The magnetization curve of the spin-½ Heisenberg chain with pendant triangles

Each cell n ∈ ℤ has spins aₙ, bₙ and cₙ of length ½ (ħ = 1), and

H = H₀ − h Sᶻ_total, with H₀ = Σₙ [aₙ·aₙ₊₁ + aₙ·bₙ + aₙ·cₙ + bₙ·cₙ].

Bound M, the ground state's Sᶻ per cell, for h ≥ 0.

Bounds on energies, M and h are rounded outwards (lower ones down, upper ones up). Widths come from the printed bounds.

Let e(h) be the ground-state energy per cell. At h = 1.25, the translates of

K = a₁·a₂ + a₁·b₁ + a₁·c₁ + b₁·c₁ − 1.25 aᶻ₁ − 1.25 bᶻ₁ − 1.25 cᶻ₁

add up to H. The sectors of K begin at 2.875 for total Sᶻ = −2 (1 state), −0.315 for −1 (4), −1.800 for 0 (6), −1.892 for 1 (4) and −0.875 for 2 (1). The lowest is a root of 512λ³ + 1344λ² + 568λ − 269. So e(1.25) ≥ −1.892.

Below, L ≤ e comes in the same way from clusters of up to ten spins, with the best added operator that cancels between translates. These are separate certificates, which are not printed, and L(1.25) = −1.625 improves on the bound from K. A matrix-product state with ⟨H₀⟩ ≤ ε and magnetization m (both rounded safely) gives e ≤ U = ε − hm, rounded up. Reversing all spins shows that M ≥ 0 for h > 0. A ground state at h is a trial state at h′, so (h′ − h)M ≤ U(h) − L(h′), and the best h′ on each side gives the last column. A cluster certificate proves M = 1.5 for h > 3.187.

h | ε | m | U | L | proved M
0 | −1.193 | 0 | −1.193 | −1.25001 | within ±0.12
0.25 | −1.1893 | 0.0288 | −1.1965 | −1.25001 | 0 to 0.22
0.5 | −0.9835 | 0.5 | −1.2335 | −1.25001 | 0 to 0.52
0.75 | −0.9835 | 0.5 | −1.3585 | −1.3642 | 0.433 to 0.523
1 | −0.9835 | 0.5 | −1.4835 | −1.4892 | 0.477 to 0.566
1.25 | −0.9835 | 0.5 | −1.6085 | −1.625 | 0.48 to 1.03
1.5 | −0.363 | 0.9784 | −1.8306 | −1.874 | 0.82 to 1.09
1.75 | −0.2831 | 1.0277 | −2.0815 | −2.124 | 0.91 to 1.13
2 | −0.1977 | 1.0732 | −2.3441 | −2.377 | 0.95 to 1.18
2.25 | −0.0985 | 1.1199 | −2.6182 | −2.646 | 0.99 to 1.24
2.5 | 0.0237 | 1.1713 | −2.9045 | −2.932 | 1.05 to 1.29
2.75 | 0.1853 | 1.2327 | −3.2046 | −3.236 | 1.11 to 1.35
3 | 0.4335 | 1.3188 | −3.5229 | −3.548 | 1.18 to 1.41
3.25 | 1 | 1.5 | −3.875 | −3.875 | 1.5

The trial energy −0.9835 − 0.5h exceeds L(0.5) by at most 0.0166 and L(1.25) by at most 0.0165, so 0.5 − 0.0166/(h − 0.5) ≤ M ≤ 0.5 + 0.0165/(1.25 − h) in between. For 0.6875 ≤ h ≤ 1.0625, this keeps M within 0.41 to 0.59, where 1/2 is 1/3 of saturation. The trial state at h = 0.5 has, averaged over n, ⟨aᶻₙ⟩ = 0.058, ⟨bᶻₙ⟩ = 0.221, ⟨cᶻₙ⟩ = 0.221, ⟨aₙ·aₙ₊₁⟩ = −0.335, ⟨aₙ·bₙ⟩ = −0.200, ⟨aₙ·cₙ⟩ = −0.200 and ⟨bₙ·cₙ⟩ = −0.250.

At h = 1, the rows 0.75 and 1.25 give (−1.3642 + 1.4835)/0.25 ≤ M ≤ (−1.4835 + 1.625)/0.25. That interval depends on the cluster (a run of sites in the order a₁, b₁, c₁, a₂, …) as follows.

best of up to three clusters of each length, by the sum of both L | L(0.75) | L(1.25) | M(1) | width, as a part of saturation | time
a₁…a₂ | −1.551 | −1.892 | 0 to 1.5 | 100% | 0.09 s
a₁…b₂ | −1.548 | −1.873 | 0 to 1.5 | 100% | 0.1 s
a₁…c₂ | −1.516 | −1.844 | 0 to 1.45 | 97% | 0.1 s
a₁…a₃ | −1.3684 | −1.648 | 0.46 to 0.66 | 13% | 0.2 s
a₁…b₃ | −1.3673 | −1.642 | 0.46 to 0.64 | 12% | 0.8 s
a₁…c₃ | −1.3659 | −1.635 | 0.47 to 0.61 | 9.3% | 2 s
first table (up to 10 spins) | −1.3642 | −1.625 | 0.477 to 0.566 | 5.9% | 11 s

The rounded table can't prove an exactly flat plateau, but it limits how wide one can be. A state of magnetization M has ⟨H₀⟩ ≥ L + hM for every row of the first table. To be a ground state it must lie at or below every trial energy, which is possible only between the fields listed here for chosen values of M.

M | ⟨H₀⟩ ≥ | lowest h | highest h
0 | −1.25001 | 0 | (−0.9835 + 1.25001)/0.5 ≤ 0.54
1/2 | −0.9892 | (−0.9892 + 1.1893)/(0.5 − 0.0288) ≥ 0.42 | (−0.363 + 0.9892)/(0.9784 − 0.5) ≤ 1.31
1 | −0.374 | (−0.374 + 0.9835)/(1 − 0.5) ≥ 1.21 | (−0.0985 + 0.374)/(1.1199 − 1) ≤ 2.30